The transverse-field Ising model on a 14-site fragment of the simple cubic lattice, at Γ = 4

With Pauli matrices on 14 sites, H = C − Γ Σ Xᵢ and C = Σ J ZᵢZⱼ over 19 bonds:
J = 1 on 1–2, 1–5, 3–8, 4–9, 5–10, 6–11, 7–12, 10–14, 13–14
J = −1 on 2–10, 3–4, 4–5, 5–6, 5–13, 6–7, 8–9, 9–10, 10–11, 11–12
Bound the lowest energy E₀.

Bounds are rounded outwards (lower ones down, upper ones up), and the values g(b) are rounded down before they are summed. Errors come from the printed bounds.

C is least, −15, in 18 configurations, such as {1,2,8…12} down, which frustrates 1–2, 13–14. So −15 − 14×4 = −71 ≤ E₀ ≤ −56, the energy with every X = 1. Give each site half of its bonds' energy, of size at most ½Σ|J|. Xᵢ anticommutes with that, so E₀ ≥ −8×√(4² + 1²) − 4×√(4² + 1.5²) − 2×√(4² + 2.5²) ≥ −59.507.

No off-diagonal element is positive, so E₀ ≥ min Hψ/ψ over configurations, for any ψ > 0 (Barta). Take ψ = r^(C/2) with r = 0.886. If flipping site i raises C by 2bᵢ, then Hψ/ψ = Σ g(bᵢ) with g(b) = −b/2 − 4×0.886ᵇ, which is at least −4.684 at b = 5, −4.283 at 3, −4.14 at 2, −4.044 at 1, −4 at 0, −4.015 at −1, −4.096 at −2, −4.252 at −3, −4.827 at −5. The worst configuration at each value of C:
C | configurations | down spins of the worst | Hψ/ψ
−15 | 18 | {1,2,8…12} | 2g(5) + 4g(3) + 4g(2) + 4g(0) ≥ −59.06
−13 | 8 | {2…7,10,13} | 3g(3) + 8g(2) + 2g(1) + g(−1) ≥ −58.072
−11 | 180 | {1,2,8,9,10,11} | 2g(5) + 3g(3) + 2g(2) + g(1) + 5g(0) + g(−2) ≥ −58.637
−9 | 330 | {2…7,9,13} | g(5) + 2g(3) + 5g(2) + g(1) + 3g(0) + g(−1) + g(−3) ≥ −58.261
−7 | 742 | {1,2,9,10,11} | 2g(5) + 2g(3) + 2g(1) + 6g(0) + 2g(−2) ≥ −58.214
−5 | 1668 | {1,2,8,9,11,12} | 3g(3) + 4g(2) + 2g(1) + 2g(0) + 2g(−2) + g(−5) ≥ −58.516
−3 | 2304 | {2…7,9,11,13} | g(5) + 4g(2) + 2g(1) + 4g(0) + 3g(−3) ≥ −58.088
−1 | 2942 | {1,2,8,9,11} | 3g(3) + 2g(2) + g(1) + 3g(0) + g(−1) + 3g(−2) + g(−5) ≥ −58.303
1 | 2942 | {2…6,9,11,13} | g(5) + 3g(2) + g(1) + 3g(0) + g(−1) + 2g(−2) + 3g(−3) ≥ −58.111
3 | 2304 | {1,2,9,11} | 3g(3) + 4g(0) + 2g(−1) + 4g(−2) + g(−5) ≥ −58.09
5 | 1668 | {2,4,6,7,9,13} | g(3) + 2g(2) + g(1) + 4g(0) + 2g(−2) + 3g(−3) + g(−5) ≥ −58.382
7 | 742 | {2,3,4,6,7,9,11,13} | 2g(2) + 6g(0) + 2g(−1) + 2g(−3) + 2g(−5) ≥ −58.468
9 | 330 | {2,4,6,9,13} | g(3) + 5g(0) + g(−1) + 3g(−2) + 3g(−3) + g(−5) ≥ −58.169
11 | 180 | {2,3,4,6,9,11,13} | g(2) + 5g(0) + g(−1) + 2g(−2) + 3g(−3) + 2g(−5) ≥ −58.757
13 | 8 | {1,2,4,5,6,9,11} | g(1) + 2g(−1) + 8g(−2) + 3g(−3) ≥ −57.598
15 | 18 | {2,4,6,9,11,13} | 4g(0) + 4g(−2) + 4g(−3) + 2g(−5) ≥ −59.046
So Barta's bound is E₀ ≥ −59.06.

The eigenvector certifies −57.21339 ≤ E₀ ≤ −57.21338. It has mean X ≈ 0.98, and weight ≈ 0.0077 on the 18 minima of C. Optimized Barta and Rayleigh bounds, with sizes counted after symmetry, and errors from that upper end relative to the 1.21338 that it gains below −56:
  log ψ ∝ C (1 parameter): −59.051 (151%) and −57.200 (1.1%)
  a weight per bond (8 parameters): −58.870 (137%) and −57.201 (1.0%)
  + ZᵢZⱼ at distance 2 (17 parameters, 0.4 s): −57.450 (20%) and −57.21300 (0.031%)
  + all ZᵢZⱼ (31 parameters, 0.5 s): −57.303 (7.4%) and −57.21332 (<0.01%)
  + any function of each bᵢ (35 parameters, 0.7 s): −57.239 (2.1%) and −57.21337 (<0.01%)
Minimizing ⟨H⟩ subject only to ⟨O†O⟩ ≥ 0 needs no enumeration. It gives −57.237 (1.9%; 98 moments) with O spanned by 1 and single Paulis, −57.237 (1.9%; 202 moments) with bond ZZ too and −57.21371 (0.027%; 1222 moments, 2 s) with all bond strings.

The two simple lower bounds at other fields, each retuned, with wC shared out among the sites and the rest bounded by C's minimum:
Γ | w | anticommutation ≥ | r | Barta ≥ | E₀ ≤
0.25 | 0.25 | −17.23 | 0.5 | −16.40 | −15.85
1 | 0.95 | −23.91 | 0.6891 | −22.52 | −20.23
3 | 1 | −46.53 | 0.854 | −45.96 | −43.64
10 | 1 | −141.47 | 0.9515 | −141.28 | −140.47